Heat-bath dynamics of sequences of 3 letters with forbidden neighbours

Each site of an infinite chain holds one of a, b, c. There may be no string bc, cb or cc. A configuration's weight has a factor 3 for each c. At rate 1 each site is redrawn given all the others. Bound the generator's gap Δ in equilibrium.

All bounds are rounded outwards (lower ones down, upper ones up). The percentage width comes from the printed bounds, as does the percentage after “at least”, which is rounded down.

Minus the generator is H = Σhᵢ, with projectors hᵢ = 1 − (conditional average over site i). In each context, with a dot for that site, the odds of a:b:c are
1:1:3 in a·a
1:1:0 in a·b b·a b·b
Elsewhere its value is forced.
The moves connect all fillings of 2 or more sites, so only constants are invariant.

Path coupling gives Δ ≥ κ if a one-site difference between two copies always heals faster, by κ, than it spreads. The same update rule extends to forbidden configurations, so the copies may pass through those. The difference heals at rate 1, and spreads at the total variation by which it shifts a neighbour's law. When the site beyond is a, b, c, that is:
difference | either side | worst total
a/b | 3/5, 0, 0 | 6/5
a/c | 4/5, 1/2, 0 | 8/5
b/c | 1/2, 1/2, 0 | 1
So κ = 1 − 8/5 = −3/5, which fails.

H² is H plus anticommutators, and only nearby ones can be negative. They obey {hᵢ,hⱼ} ≥ −c(hᵢ + hⱼ), with c the largest canonical correlation below 1 between the two sites, given the rest. The leading cases, one for each nonzero value:
context | joint weights | c²
a··a | [[1,1,3], [1,1,0], [3,0,0]] | 100x² − 69x + 9 = 0, x = 0.515
a··b | [[1,1,0], [1,1,0], [3,0,0]] | 3/10
So c ≤ 0.718: H² ≥ (1 − 2c)H has coefficient −0.436 and fails.

The transfer matrix on a, b, c is [[1,1,3], [1,1,0], [1,0,0]]. From x³ − 2x² − 3x + 3 = 0 its top eigenvalue is 2.700, with left vector (1, 0.5884, 1.111) and right (1, 0.5884, 0.3704). Unrounded, these give P(aa) = 0.211, P(ab) = 0.124, P(ac) = 0.234, P(ba) = 0.124, P(bb) = 0.073, P(ca) = 0.234.

Upper bounds. A test function Σₓe^(ikx)uₓ gives Δ ≤ f/S, its Dirichlet form over its variance, per site. Below, [w] is 1 where the string w occurs and 0 elsewhere. For u = [a] − [c] at k = π, f sums probability × rate × |change|² over one direction of each move that contributes: (c→a) 0.23418 × 1/5 × 4; (c→b) 0.23418 × 1/5 × 1; a(b→a)a 0.078059 × 1/5 × 1; a(b→a)b 0.045927 × 1/2 × 1; b(b→a) 0.072949 × 1/2 × 1. S is the Fourier sum of the covariances at all distances, and both come from unrounded values. The best few distinct bounds from each length of string, with k the best multiple of π/2 or π/3 for each u:
u | mean | covariance at distance 0, 1, … | k | S | f | Δ ≤
[a] | 0.569 | 0.245, −0.113, 0.0667 | π | 0.756 | 0.122 | 0.162
[c] | 0.234 | 0.179, −0.0548, 0.0416 | π | 0.459 | 0.0937 | 0.205
[a] − [b] | 0.372 | 0.627, −0.103, 0.122 | π | 1.302 | 0.3939 | 0.303
[a] − [c] | 0.335 | 0.691, −0.370, 0.201 | π | 2.306 | 0.3092 | 0.135
[aa] | 0.211 | 0.166, 0.0337, −0.0155 | 2π/3 | 0.1658 | 0.1084 | 0.654
[ac] | 0.234 | 0.179, −0.0548, 0.0416 | π | 0.459 | 0.0937 | 0.205
[aca] | 0.234 | 0.179, −0.0548, 0.0416 | π | 0.459 | 0.0937 | 0.205
[cac] | 0.0964 | 0.0871, −0.00929, 0.0304 | π | 0.214 | 0.109 | 0.510
Optimizing u on 2, 3, 4, 5, 6 sites (3, 8, 17, 39, 87 parameters, 0.06 s) gives Δ ≤ 0.134, 0.11703, 0.11693, 0.11692, 0.11692 at k = π.

Lower bounds. Let εₘ be the least nonzero level of m consecutive terms with the worst fixed boundary. Terms more than 1 apart commute, so their products are ≥ 0, and ‖h‖ ≤ 1. Squaring the block and adding its translates, as Knabe did, then gives Δ ≥ (mεₘ − 1)/(m − 1). Gosset and Mozgunov's weights j(m + 1 − j) on the terms give (ε₇ − 1/12) at m = 7. A semidefinite program also finds a γ for which H² − γH splits into positive m-term pieces and positive distant products, so Δ ≥ γ.
m | largest matrix | εₘ ≥ | that boundary | Knabe | Gosset–Mozgunov | unknowns in the program | γ | seconds
2 | 6 | 0.2821 | a…a | none | none | 6 | fails (≈ −0.31) | 0.02
3 | 14 | 0.2279 | a…a | none | none | 49 | 0.0611 | 0.05
4 | 31 | 0.1924 | a…a | none | none | 290 | 0.11595 | 0.09
5 | 70 | 0.1743 | a…a | none | 0.0343 | 1562 | 0.11646 | 1
6 | 157 | 0.1604 | a…a | none | 0.0552 | 8106 | 0.11677 | 81
7 | 353 | 0.1518 | a…a | 0.0104 | 0.0684 | – | not run | 0.3

So 0.11677 ≤ Δ ≤ 0.11692, a width of 0.13% of the upper bound. The level ε₇ exceeds Δ by at least 29%.